Contact forces on a line: energy bounds for AABBC with masses 1 : 6 : 2

Particles on a continuous line, at zero total momentum, have H = Σpᵢ²/2mᵢ − Σgᵢⱼ δ(xᵢ − xⱼ), with ħ = 1, masses m_A = 1, m_B = 6 and m_C = 2, and couplings g_AA = 3, g_AB = 1, g_AC = 4, g_BB = 1 and g_BC = −1. Like particles are bosons. Bound the bottom E of the spectrum of AABBC, and test its stability.

Bounds given as decimals are rounded outwards (lower ones down, upper ones up), and decimal values of ε down. Percentages come from the printed numbers.

Pairs. If the kinetic energy is shared out as Σaᵢⱼpᵢⱼ², with pᵢⱼ conjugate to xᵢ − xⱼ, each attractive pair contributes at least −g²/4a. With μ the reduced mass, the naive a = 1/(8μ) drops the pairs' overall motion, and Hall and Post's a = (mᵢ + mⱼ)/(2μΣm) does not. Their optimized version also mixes spectators' momenta into each pᵢⱼ (particles are numbered alphabetically). Percentages are gaps to the best upper bound, relative to its size.
The attractive pairs AA, AB, AC and BB get a = (1/4, 7/48, 3/16, 1/24) and E ≥ −9 + 4 × (−12/7) + 2 × (−64/3) − 6 = −1355/21 (206%), or a = (1/8, 49/192, 9/64, 1/8) and E ≥ −18 + 4 × (−48/49) + 2 × (−256/9) − 2 ≥ −80.81 (283%). With p₁₂ = (p₁ − p₂)/2, p₁₃ = (p₁ − p₃)/2 + (1/61)p₂ − (25/122)p₄ + (4/61)p₅, p₁₅ = (p₁ − p₅)/2 − (13/92)p₂ − (7/92)(p₃ + p₄) and p₃₄ = (p₃ − p₄)/2, the shares can be a = (0.4339, 0.1501, 0.5174, 0.1142), rounded down, and E ≥ −29.50 (40%).

Orderings. Cut space into the orderings of the particles, and split each contact's g into shares y and y′ for the two orderings that meet there. In one ordering, give the particles numbers u that step up by y from left to right. Completing the squares |∂ᵢΨ + 2mᵢuᵢΨ|², with Σmu shifted to 0, absorbs those shares and leaves the energy ε = −2[Σmu² − (Σmu)²/Σm], so E ≥ min ε. One choice is y = g/2. Another is Barta's, 2mᵢuᵢ = −∂ᵢ ln ψ for ψ = exp(−Σκᵢⱼ|xᵢ − xⱼ|) with κ = μg, and then ε is ψ's local energy. Mirror images are counted together.
Here κ = 3/2 (AA), 6/7 (AB), 8/3 (AC), 3 (BB) and −3/2 (BC).
ordering | ε for y = g/2 | 2mu from ψ | its ε
AABBC | −367/32 | −247/42, −121/42, 3/14, 87/14, 7/3 | −26.03
AABCB | −327/32 | −247/42, −121/42, 3/14, 16/3, 45/14 | −29.42
AACBB | −847/32 | −247/42, −121/42, 25/3, −39/14, 45/14 | −40.32
ABABC | −63/8 | −247/42, −3/2, −7/6, 87/14, 7/3 | −22.75
ABACB | −303/8 | −247/42, −3/2, −7/6, 16/3, 45/14 | −26.14
ABBAC | −967/32 | −247/42, −3/2, 9/2, 23/42, 7/3 | −20.68
ABBCA | −287/32 | −247/42, −3/2, 9/2, −3, 247/42 | −38.72
ABCAB | −36 | −247/42, −3/2, 0, 25/6, 45/14 | −27.03
ABCBA | −6 | −247/42, −3/2, 0, 3/2, 247/42 | −34.97
ACABB | −503/8 | −247/42, 3, 103/42, −39/14, 45/14 | −24.06
ACBAB | −27/2 | −247/42, 3, −9/2, 25/6, 45/14 | −30.78
BAABC | −1335/32 | −45/14, −25/6, −7/6, 87/14, 7/3 | −14.81
BAACB | −3055/32 | −45/14, −25/6, −7/6, 16/3, 45/14 | −18.20
BABAC | −303/8 | −45/14, −25/6, 9/2, 23/42, 7/3 | −12.75
BACAB | −166 | −45/14, −25/6, 0, 25/6, 45/14 | −19.09
BBAAC | −2191/32 | −45/14, 39/14, −103/42, 23/42, 7/3 | −6.03
Halving is limited by BACAB, where u = (0, 1/2, 5/2, 9/2, 5) and E ≥ −2[183 − 40²/16] = −166 (687%). Barta's choice is limited by AACBB, and gives E ≥ −40.32 (91%).

Best shares. Maximizing min ε, with y + y′ ≥ g at each contact, is a convex problem, whose solution is rounded here. The last column compares its multipliers with the orderings' probabilities in the best one-term trial state, each rounded so that they add up to 1.
ordering | y | ε | probability
AABBC | 1.5, 1.31, 0.5, −0.28 | −22.37 | 0.046 / 0.034
AABCB | 1.5, 1.5, 0.62, −0.72 | −22.30 | 0.029 / 0.040
AACBB | 1.5, 2.29, −1.62, 0.5 | −22.37 | 0.167 / 0.124
ABABC | 2.38, −0.31, 1.22, 0.03 | −22.29 | 0.042 / 0.031
ABACB | 2.4, −0.5, 1.98, −1.03 | −22.26 | 0.033 / 0.037
ABBAC | 2.31, 0.5, −0.22, 1.36 | −22.33 | 0.076 / 0.054
ABBCA | 2.19, 0.5, −1, 2.64 | −22.28 | 0.104 / 0.056
ABCAB | 2.48, −0.12, 2.02, −1.36 | −22.35 | 0.034 / 0.042
ABCBA | 2.36, 0, 0, 2.36 | −22.28 | 0.017 / 0.019
ACABB | 2.27, 1.71, −1.21, 0.5 | −22.25 | 0.141 / 0.172
ACBAB | 2.58, −0.88, 2.21, −1.19 | −22.34 | 0.081 / 0.064
BAABC | −1.38, 1.5, 1.19, 0.25 | −22.36 | 0.031 / 0.035
BAACB | −1.4, 1.5, 2.01, −1.25 | −22.47 | 0.028 / 0.041
BABAC | −1.31, 2.21, −0.19, 1.42 | −22.05 | 0.057 / 0.061
BACAB | −1.48, 1.99, 1.99, −1.48 | −22.09 | 0.015 / 0.024
BBAAC | 0.5, −1.21, 1.5, 1.73 | −22.42 | 0.099 / 0.166
So E ≥ −22.47, and with six decimals in y, E ≥ −22.31 (5.8%, 0.1 s).

Upper bounds. The state exp(−Σ c × gap between neighbours) is continuous if each rate c depends only on the two groups that the gap separates, and an ordering then has weight Π1/c, as does its mirror image.
Barta's ψ has c = 247/42 (A|ABBC), 45/14 (B|AABC), 7/3 (C|AABB), 184/21 (AA|BBC), 155/21 (AB|ABC), 121/42 (AC|ABB), 3/7 (BB|AAC) and 359/42 (BC|AAB), and the weighted mean of its unrounded ε gives E ≤ −14.55. Rates (5.2, 4.6, 5.4, 7.8, 8.4, 5.6, 3.1, 9.7) give −20.65, and a sum of six such terms gives −21.08 (12 s).

Result. The same method bounds the fragments, whose energies are the break-up thresholds. For the whole cluster, −22.31 ≤ E ≤ −21.08. The thresholds obey E(AAC) + E(BB) ≥ −18.33, E(AABC) ≥ −18.26, E(AABB) ≥ −8.58 and E(ABB) + E(AC) ≥ −8.32, and the rest are no lower than the last, so AABBC is stable by at least 2.7.